First hole band in a continuum model of MoSe₂/WS₂ at 0°

Take a moiré period of 8.2 nm and a mass of 0.6 mₑ, rounded so that a wave p = (h, j), in reciprocal vectors 60° apart, costs 50|p|² = 50(h² + hj + j²) meV. Summing over g = (1, 0), (−1, 1), (0, −1), and with illustrative couplings, one valley's holes see −22 Σ cos(g·r + 30°). K is (1/3, 1/3). With bands E₁(k) ≤ E₂(k) ≤ …, bound the first one's width W and the gap Δ = min E₂ − max E₁.

Bounds not marked as approximate are rounded outwards (lower ones down, upper ones up), scaled squared distances up and margins down. Percentages and bounds on W and Δ come from the printed numbers.

The potential is at least −57.2, so H ≥ 50|p|² − 57.2. Using that on the waves beyond a cutoff, in the Schur complement, gives a lower matrix to set against Ritz's. At Γ and ±K, combine each wave with its turns by 120°, which takes (1, 0) to (−1, 1), and by 240°, weighted by 1, ωᵐ and ω²ᵐ, with ω = exp(2πi/3). H conserves this rotation index m, and the waves with |p|² ≤ 1/3 give these small matrices:

k | m | diagonal entry | lowest level ≤ | with more waves
Γ | 0 | 0 | 0 | [−13.84, −13.83]
Γ | 1 | – | – | [35.86, 35.87]
Γ | 2 | – | – | [35.86, 35.87]
K | 0 | 50/3 − 22 cos 30° ≈ −2.386 | −2.38 | [−9.94, −9.93]
K | 1 | 50/3 − 22 cos 150° ≈ 35.72 | 35.72 | [24.46, 24.47]
K | 2 | 50/3 − 22 cos 270° = 50/3 | 16.67 | [14.11, 14.12]

Time reversal gives −K the levels of K, with m = 1 and 2 exchanged. In the whole zone |k| ≤ 1/√3, and one lower matrix serves for all levels below 35 if the omitted waves lie higher:

waves | omitted waves at least | upper − lower for E₁ and E₂ at the corners
13 | 50(√4 − 1/√3)² − 57.2 ≈ 44 | up to about 20
19 | 50(√7 − 1/√3)² − 57.2 ≈ 157 | up to about 0.12
37 | 50(√12 − 1/√3)² − 57.2 ≈ 359 | up to about 0.00030

The symmetry k → −k, the rotations and a mirror with complex conjugation leave 1/12 of the zone, a triangle with corners Γ = (0, 0), M = (1/2, 0) and K = (1/3, 1/3). Cut it into cells, and let μ ≤ E₁ be the lower matrix's least eigenvalue. For any point c, μ − 50|k − c|² is concave in k, so its least value at the corners bounds the whole cell. With rounded entries, four triangles give E₁ ≥ −14.15:

corners | μ there | c | 50 × squared distance to c | least difference
Γ, (1/4, 0), (1/12, 1/12) | −13.84, −12.34, −13.30 | (0.06, 0) | 0.18, 1.81, 0.48 | −14.15
(1/12, 1/12), (1/4, 0), (1/6, 1/6) | −13.30, −12.34, −11.92 | (0.09, 0.08) | 0.01, 0.96, 1.01 | −13.31
(1/6, 1/6), M, K | −11.92, −10.45, −9.94 | (0.27, 0.15) | 0.47, 2.05, 2.47 | −12.50
(1/4, 0), M, (1/6, 1/6) | −12.34, −10.45, −11.92 | (0.27, 0.05) | 0.20, 2.20, 0.62 | −12.65

From above, freeze each cell's lowest state at its centre. Its energy is convex in k, so the corners prove E₁ ≤ −8.13, as the worst cell keeps the better bound that the same test gave on a larger cell, from which it was cut:

corners | frozen state's energy there | bound kept from a larger cell
Γ, (1/4, 0), (1/6, 1/6) | −13.01, −12.04, −11.35 | –
(1/6, 1/6), (1/3, 1/12), K | −10.89, −10.57, −7.74 | −8.13 on (1/6, 1/6), M, K
(1/4, 0), M, (1/6, 1/6) | −11.87, −8.30, −11.28 | –
(1/3, 1/12), M, K | −10.27, −9.70, −8.26 | –

E₂ is bounded from below like E₁, after adding to the lower matrix a large multiple of the projector on the centre's lowest state, which has rank one. Conversely, E₁ ≤ −13.83232 at Γ, E₁ ≥ −9.93357 at K and E₂ ≤ 13.88772 at M, so Δ ≤ 23.82129 and W ≥ 3.89875. The slack is the distance to that, as a share of it. Now bisect the worst cell repeatedly, each half keeping its parent's bound if that is better. Here the corner values and distances aren't rounded.

triangles, at most | min E₁ ≥ | max E₁ ≤ | min E₂ ≥ | W ≤ | slack | time
4 | −14.05 | −8.13 | 12.21 | 5.92 | 52% | 82 ms
16 | −13.84 | −9.81 | 13.74 | 4.03 | 3.4% | 0.4 s
64 | −13.83238 | −9.93329 | 13.88753 | 3.89909 | 0.0087% | 1.2 s

So 3.89875 ≤ W ≤ 3.89909 and 23.82082 ≤ Δ ≤ 23.82129 meV. The band is isolated, with Δ/W ≥ 6.1, and has m = 0, 0 and 0 at Γ, K and −K.

As the amplitude varies from its 22 meV, these are the lowest state's m and the least margin by which it lies below the next:

amplitude | Γ | K | −K
2 | 0, by 48 | 0, by 1.7 | 0, by 1.7
6 | 0, by 45 | 0, by 5.6 | 0, by 5.6
20 | 0, by 46 | 0, by 21 | 0, by 21
60 | 0, by 73 | 0, by 67 | 0, by 67